Kerr modes with hopping on a star with four arms

The a are boson annihilation operators, with no limit on the numbers n = a†a. Enclose the lowest eigenvalue E₀ of
  (a) H = a₁†a₁ + a₂†a₂ + a₃†a₃ + a₄†a₄ + a₅†a₅ + 2a₁†²a₁² + a₂†²a₂² + a₃†²a₃² + a₄†²a₄² + a₅†²a₅² − (2a₂†a₁ + 2a₃†a₁ + 2a₄†a₁ + 2a₅†a₁ + 6a₁² + 6a₂² + 6a₃² + 6a₄² + 6a₅² + h.c.)
  (b) H = 4a₁†a₁ + a₂†a₂ + a₃†a₃ + a₄†a₄ + a₅†a₅ + 3a₁†²a₁² + a₂†²a₂² + a₃†²a₃² + a₄†²a₄² + a₅†²a₅² − (6a₂†a₁ + 6a₃†a₁ + 6a₄†a₁ + 6a₅†a₁ + 3a₁² + 4a₂² + 4a₃² + 4a₄² + 4a₅² + h.c.)
  (c) H = −8a₁†a₁ + a₂†a₂ + a₃†a₃ + a₄†a₄ + a₅†a₅ + a₁†²a₁² + 2a₂†²a₂² + 2a₃†²a₃² + 2a₄†²a₄² + 2a₅†²a₅² − (6a₂†a₁ + 6a₃†a₁ + 6a₄†a₁ + 6a₅†a₁ + 3a₁² + 12a₂² + 12a₃² + 12a₄² + 12a₅² + h.c.)

Bounds are rounded outwards (lower ones down, upper ones up). Percentages come from the rounded numbers as printed.

(a) With |A|² = A†A, put each term that changes the n's into a square:
  |2a₁ − a₂|² = 4a₁†a₁ + a₂†a₂ − (2a₂†a₁ + h.c.)
  |2a₁ − a₃|² = 4a₁†a₁ + a₃†a₃ − (2a₃†a₁ + h.c.)
  |2a₁ − a₄|² = 4a₁†a₁ + a₄†a₄ − (2a₄†a₁ + h.c.)
  |2a₁ − a₅|² = 4a₁†a₁ + a₅†a₅ − (2a₅†a₁ + h.c.)
  (6/7)|−7 + a₁²|² = 42 + (6/7)a₁†²a₁² − (6a₁² + h.c.)
  |−6 + a₂²|² = 36 + a₂†²a₂² − (6a₂² + h.c.)
  |−6 + a₃²|² = 36 + a₃†²a₃² − (6a₃² + h.c.)
  |−6 + a₄²|² = 36 + a₄†²a₄² − (6a₄² + h.c.)
  |−6 + a₅²|² = 36 + a₅†²a₅² − (6a₅² + h.c.)
Since a†²a² = n(n − 1), what is left is −186 and a function of each whole number n:
  (8/7)n₁(n₁ − 1) − 15n₁ ≥ −57, at n₁ = 7
  nothing on site 2
  nothing on site 3
  nothing on site 4
  nothing on site 5
The squares are nonnegative, so adding all this gives E₀ ≥ −243.

For an upper bound, take coherent states with α = (2, 2.5, 2.5, 2.5, 2.5), which replace each a and a† by its α. Then ⟨H⟩ = 4 + 6.25 + 6.25 + 6.25 + 6.25 + 2·16 + 39.0625 + 39.0625 + 39.0625 + 39.0625 − 4·5 − 4·5 − 4·5 − 4·5 − 12·4 − 12·6.25 − 12·6.25 − 12·6.25 − 12·6.25 = −210.75.

Hence −243 ≤ E₀ ≤ −210.75, a gap of 15% of the trial energy's depth below the vacuum (at 0).

(b) Take
  6|a₁ − a₂|² = 6a₁†a₁ + 6a₂†a₂ − (6a₂†a₁ + h.c.)
  6|a₁ − a₃|² = 6a₁†a₁ + 6a₃†a₃ − (6a₃†a₁ + h.c.)
  (3/10)|5a₁ − 4a₄|² = (15/2)a₁†a₁ + (24/5)a₄†a₄ − (6a₄†a₁ + h.c.)
  (3/10)|5a₁ − 4a₅|² = (15/2)a₁†a₁ + (24/5)a₅†a₅ − (6a₅†a₁ + h.c.)
  (3/5)|−5 + a₁²|² = 15 + (3/5)a₁†²a₁² − (3a₁² + h.c.)
  (4/7)|−7 + a₂²|² = 28 + (4/7)a₂†²a₂² − (4a₂² + h.c.)
  (4/7)|−7 + a₃²|² = 28 + (4/7)a₃†²a₃² − (4a₃² + h.c.)
  (2/3)|−6 + a₄²|² = 24 + (2/3)a₄†²a₄² − (4a₄² + h.c.)
  (2/3)|−6 + a₅²|² = 24 + (2/3)a₅†²a₅² − (4a₅² + h.c.)
What is left is −119 and
  (12/5)n₁(n₁ − 1) − 23n₁ ≥ −67, at n₁ = 5
  (3/7)n₂(n₂ − 1) − 5n₂ ≥ −120/7, at n₂ = 6
  (3/7)n₃(n₃ − 1) − 5n₃ ≥ −120/7, at n₃ = 6
  (1/3)n₄(n₄ − 1) − (19/5)n₄ ≥ −64/5, at n₄ = 6
  (1/3)n₅(n₅ − 1) − (19/5)n₅ ≥ −64/5, at n₅ = 6
So E₀ ≥ −8606/35 ≥ −245.8858.

For an upper bound, take coherent states with α = (2.2, 2.4, 2.4, 2.4, 2.4). Then ⟨H⟩ = 4·4.84 + 5.76 + 5.76 + 5.76 + 5.76 + 3·23.4256 + 33.1776 + 33.1776 + 33.1776 + 33.1776 − 12·5.28 − 12·5.28 − 12·5.28 − 12·5.28 − 6·4.84 − 8·5.76 − 8·5.76 − 8·5.76 − 8·5.76 = −221.4128.

Hence −245.8858 ≤ E₀ ≤ −221.4128, a gap of 11% of the trial energy's depth below the vacuum (at 0).

(c) Take
  |2a₁ − 3a₂|² = 4a₁†a₁ + 9a₂†a₂ − (6a₂†a₁ + h.c.)
  |2a₁ − 3a₃|² = 4a₁†a₁ + 9a₃†a₃ − (6a₃†a₁ + h.c.)
  |2a₁ − 3a₄|² = 4a₁†a₁ + 9a₄†a₄ − (6a₄†a₁ + h.c.)
  |2a₁ − 3a₅|² = 4a₁†a₁ + 9a₅†a₅ − (6a₅†a₁ + h.c.)
  (1/4)|−12 + a₁²|² = 36 + (1/4)a₁†²a₁² − (3a₁² + h.c.)
  (3/2)|−8 + a₂²|² = 96 + (3/2)a₂†²a₂² − (12a₂² + h.c.)
  (3/2)|−8 + a₃²|² = 96 + (3/2)a₃†²a₃² − (12a₃² + h.c.)
  (3/2)|−8 + a₄²|² = 96 + (3/2)a₄†²a₄² − (12a₄² + h.c.)
  (3/2)|−8 + a₅²|² = 96 + (3/2)a₅†²a₅² − (12a₅² + h.c.)
What is left is −420 and
  (3/4)n₁(n₁ − 1) − 24n₁ ≥ −204, at n₁ = 16
  (1/2)n₂(n₂ − 1) − 8n₂ ≥ −36, at n₂ = 8
  (1/2)n₃(n₃ − 1) − 8n₃ ≥ −36, at n₃ = 8
  (1/2)n₄(n₄ − 1) − 8n₄ ≥ −36, at n₄ = 8
  (1/2)n₅(n₅ − 1) − 8n₅ ≥ −36, at n₅ = 8
So E₀ ≥ −768.

For an upper bound, take coherent states with α = (4, 2.8, 2.8, 2.8, 2.8). Then ⟨H⟩ = −8·16 + 7.84 + 7.84 + 7.84 + 7.84 + 256 + 2·61.4656 + 2·61.4656 + 2·61.4656 + 2·61.4656 − 12·11.2 − 12·11.2 − 12·11.2 − 12·11.2 − 6·16 − 24·7.84 − 24·7.84 − 24·7.84 − 24·7.84 = −735.1552.

Hence −768 ≤ E₀ ≤ −735.1552, a gap of 4.5% of the trial energy's depth below the vacuum (at 0).